Borromean windows of ABCD and its parts, in hollow wells

Particles move in the three-dimensional continuum at zero total momentum, with H = Σkᵢpᵢ² + gΣxᵢⱼ v(rᵢⱼ), p = −i∇ and v(r) = −r² exp(−r). Here k = ħ²/2m is 1 for A, 1/10 for B, 1 for C and 1/3 for D, and x is 1 for AB, 1.3 for AC, 0.85 for AD, 0.8 for BC, 0.32 for BD and 1.2 for CD. For ABC, ABD, ACD, BCD and ABCD, numbered as written, bound the critical g above which H has negative spectrum. Which can be bound while none of their parts is?

Bounds are rounded outwards (lower ones down, upper ones up), which can only narrow a proved window. The table's ratios come from the printed bounds, and are also rounded outwards.

Counting nodes at zero energy shows that p² + gv first binds at g₀ ∈ [0.21685, 0.21686]. So a pair binds at g₀(kᵢ + kⱼ)/x, which is in [0.2385, 0.2386] for AB, [0.3336, 0.3337] for AC, [0.3401, 0.3402] for AD, [0.2981, 0.2982] for BC, [0.2936, 0.2937] for BD and [0.2409, 0.2410] for CD.
If the kinetic energy T is at least Σaᵢⱼpᵢⱼ², with each pᵢⱼ conjugate to rᵢⱼ, then H ≥ 0 for g ≤ g₀ min(a/x). The naive shares (kᵢ + kⱼ)/(number of bodies − 1) drop each pair's overall motion, and Hall and Post's (kᵢ + kⱼ)(mᵢ + mⱼ)/Σm do not. Better still, take a simplex with squared edges Dᵢⱼ, put (Dⱼₗ − Dᵢₗ)/2Dᵢⱼ of each spectator's pₗ into pᵢⱼ, match T whenever pᵢ = −pⱼ and the rest vanish, and tune D until a is nearly proportional to x. Shares and their equations are exact rationals, used unrounded, and decimals of a/x are rounded down. In the other direction, a trial state has negative energy above g = ⟨T⟩/⟨−Σxv⟩.

ABC. For AB, AC and BC, the naive a/x = (11/20, 10/13, 11/16) gives 0.1192, and Hall and Post's (1.008, 10/39, 1.260) gives only 0.0556. Edges D₁₂ = 36, D₁₃ = 61 and D₂₃ = 44 give p₁₂ = (p₁ − p₂)/2 − (17/72)p₃, p₁₃ = (p₁ − p₃)/2 + (4/61)p₂ and p₂₃ = (p₂ − p₃)/2 + (25/88)p₁. Matching needs
a₁₂ + 0.1887 a₁₃ + 0.0466 a₂₃ ≈ 1.1
0.5419 a₁₂ + a₁₃ + 0.6148 a₂₃ ≈ 2
0.0696 a₁₂ + 0.3199 a₁₃ + a₂₃ ≈ 1.1
so T ≈ 0.8577 p₁₂² + 1.115 p₁₃² + 0.6836 p₂₃². Now a/x ≥ (0.8577, 0.8576, 0.8545), and nothing binds up to 0.1852. A Gaussian with ⟨r²⟩ ≈ (47.0, 73.8, 53.5) has ⟨T⟩ ≤ 0.1039 and ⟨Σxv⟩ ≤ −0.3816, so its energy is negative from g = 0.2723.

ABD. For AB, AD and BD, the naive a/x = (11/20, 0.7843, 0.6770) gives 0.1192, and Hall and Post's (0.8642, 0.4481, 1.257) gives only 0.0971. Edges D₁₂ = 54, D₁₃ = 71 and D₂₃ = 42 give p₁₂ = (p₁ − p₂)/2 − (29/108)p₃, p₁₃ = (p₁ − p₃)/2 − (6/71)p₂ and p₂₃ = (p₂ − p₃)/2 + (17/84)p₁. Matching needs
a₁₂ + 0.3416 a₁₃ + 0.0886 a₂₃ ≈ 1.1
0.5906 a₁₂ + a₁₃ + 0.4933 a₂₃ ≈ 1.333
0.0536 a₁₂ + 0.1726 a₁₃ + a₂₃ ≈ 0.4333
so T ≈ 0.8341 p₁₂² + 0.7094 p₁₃² + 0.2662 p₂₃². Now a/x ≥ (0.8340, 0.8346, 0.8317), and nothing binds up to 0.1803. A Gaussian with ⟨r²⟩ ≈ (54.0, 70.3, 43.7) has ⟨T⟩ ≤ 0.07121 and ⟨Σxv⟩ ≤ −0.2693, so its energy is negative from g = 0.2645.

ACD. For AC, AD and CD, the naive a/x = (10/13, 0.7843, 5/9) gives 0.1204, and Hall and Post's (8/13, 1.254, 8/9) gives 0.1334. Edges D₁₂ = 36, D₁₃ = 30 and D₂₃ = 23 give p₁₂ = (p₁ − p₂)/2 − (7/72)p₃, p₁₃ = (p₁ − p₃)/2 − (13/60)p₂ and p₂₃ = (p₂ − p₃)/2 − (3/23)p₁. Matching needs
a₁₂ + 0.5136 a₁₃ + 0.3974 a₂₃ ≈ 2
0.3567 a₁₂ + a₁₃ + 0.1366 a₂₃ ≈ 1.333
0.1622 a₁₂ + 0.0803 a₁₃ + a₂₃ ≈ 1.333
so T ≈ 1.177 p₁₂² + 0.7659 p₁₃² + 1.081 p₂₃². Now a/x ≥ (0.9054, 0.9010, 0.9007), and nothing binds up to 0.1953. A Gaussian with ⟨r²⟩ ≈ (68.8, 57.6, 47.8) has ⟨T⟩ ≤ 0.1194 and ⟨Σxv⟩ ≤ −0.4174, so its energy is negative from g = 0.2861.

BCD. For BC, BD and CD, the naive a/x = (11/16, 0.6770, 5/9) gives 0.1204, and Hall and Post's (1.080, 1.257, 0.3174) gives only 0.0688. Edges D₁₂ = 37, D₁₃ = 25 and D₂₃ = 39 give p₁₂ = (p₁ − p₂)/2 + (7/37)p₃, p₁₃ = (p₁ − p₃)/2 + (1/25)p₂ and p₂₃ = (p₂ − p₃)/2 − (2/13)p₁. Matching needs
a₁₂ + 0.2116 a₁₃ + 0.4275 a₂₃ ≈ 1.1
0.0966 a₁₂ + a₁₃ + 0.1198 a₂₃ ≈ 0.4333
0.4750 a₁₂ + 0.2916 a₁₃ + a₂₃ ≈ 1.333
so T ≈ 0.6370 p₁₂² + 0.2573 p₁₃² + 0.9558 p₂₃². Now a/x ≥ (0.7961, 0.8039, 0.7964), and nothing binds up to 0.1726. A Gaussian with ⟨r²⟩ ≈ (58.7, 42.1, 61.0) has ⟨T⟩ ≤ 0.07347 and ⟨Σxv⟩ ≤ −0.2908, so its energy is negative from g = 0.2527.

ABCD. For AB, AC, AD, BC, BD and CD, the naive a/x = (11/30, 20/39, 0.5228, 11/24, 0.4513, 10/27) gives 0.0795, and Hall and Post's (0.8066, 8/39, 0.4183, 1.008, 1.173, 8/27) gives only 0.0444. Edges D₁₂ = 102, D₁₃ = 155, D₁₄ = 124, D₂₃ = 103, D₂₄ = 68 and D₃₄ = 115 give p₁₂ = (p₁ − p₂)/2 − (13/51)p₃ − (14/51)p₄, p₁₃ = (p₁ − p₃)/2 + (1/310)p₂ − (9/310)p₄, p₁₄ = (p₁ − p₄)/2 − (17/124)p₂ − (5/31)p₃, p₂₃ = (p₂ − p₃)/2 + (53/206)p₁ + (47/206)p₄, p₂₄ = (p₂ − p₄)/2 + (11/68)p₁ + (3/34)p₃ and p₃₄ = (p₃ − p₄)/2 − (31/230)p₁ − (7/46)p₂. Matching needs
a₁₂ + 0.2468 a₁₃ + 0.4059 a₁₄ + 0.0589 a₂₃ + 0.1144 a₂₄ + 0.00030 a₃₄ ≈ 1.1
0.5699 a₁₂ + a₁₃ + 0.4373 a₁₄ + 0.5735 a₂₃ + 0.0054 a₂₄ + 0.4029 a₃₄ ≈ 2
0.5999 a₁₂ + 0.2799 a₁₃ + a₁₄ + 0.00085 a₂₃ + 0.4379 a₂₄ + 0.1334 a₃₄ ≈ 1.333
0.0601 a₁₂ + 0.2532 a₁₃ + 0.00059 a₁₄ + a₂₃ + 0.1696 a₂₄ + 0.4253 a₃₄ ≈ 1.1
0.0508 a₁₂ + 0.0010 a₁₃ + 0.1317 a₁₄ + 0.0739 a₂₃ + a₂₄ + 0.1210 a₃₄ ≈ 0.4333
0.00038 a₁₂ + 0.2218 a₁₃ + 0.1147 a₁₄ + 0.5302 a₂₃ + 0.3460 a₂₄ + a₃₄ ≈ 1.333
so T ≈ 0.6273 p₁₂² + 0.8138 p₁₃² + 0.5400 p₁₄² + 0.5004 p₂₃² + 0.2011 p₂₄² + 0.7557 p₃₄². Now a/x ≥ (0.6272, 0.6260, 0.6353, 0.6254, 0.6283, 0.6297), and nothing binds up to 0.1356. A Gaussian with ⟨r²⟩ ≈ (51.4, 75.6, 62.3, 52.0, 36.6, 57.8) has ⟨T⟩ ≤ 0.1348 and ⟨Σxv⟩ ≤ −0.6752, so its energy is negative from g = 0.1997.

Sums of correlated Gaussians (their number and time in brackets) give upper bounds. The last column is the critical g relative to the g at which one of the cluster's pairs first binds, so it is at most 1.
cluster | critical g ≥ | ≤, small basis | ≤, large basis | ratio
ABC | 0.1852 | 0.2235 (8, 0.2 s) | 0.2212 (32, 1 s) | [0.776, 0.928]
ABD | 0.1803 | 0.2170 (8, 0.2 s) | 0.2150 (32, 1.3 s) | [0.755, 0.902]
ACD | 0.1953 | 0.2345 (8, 0.2 s) | 0.2317 (32, 1.2 s) | [0.810, 0.962]
BCD | 0.1726 | 0.2079 (8, 0.1 s) | 0.2062 (32, 1.2 s) | [0.716, 0.856]
ABCD | 0.1356 | 0.1740 (10, 0.3 s) | 0.1720 (48, 3.5 s) | [0.568, 0.722]
ABC is bound with no bound part for 0.2212 < g ≤ 0.2385. ABD is bound with no bound part for 0.2150 < g ≤ 0.2385. ACD is bound with no bound part for 0.2317 < g ≤ 0.2409. BCD is bound with no bound part for 0.2062 < g ≤ 0.2409. ABCD is bound with no bound part for 0.1720 < g ≤ 0.1726.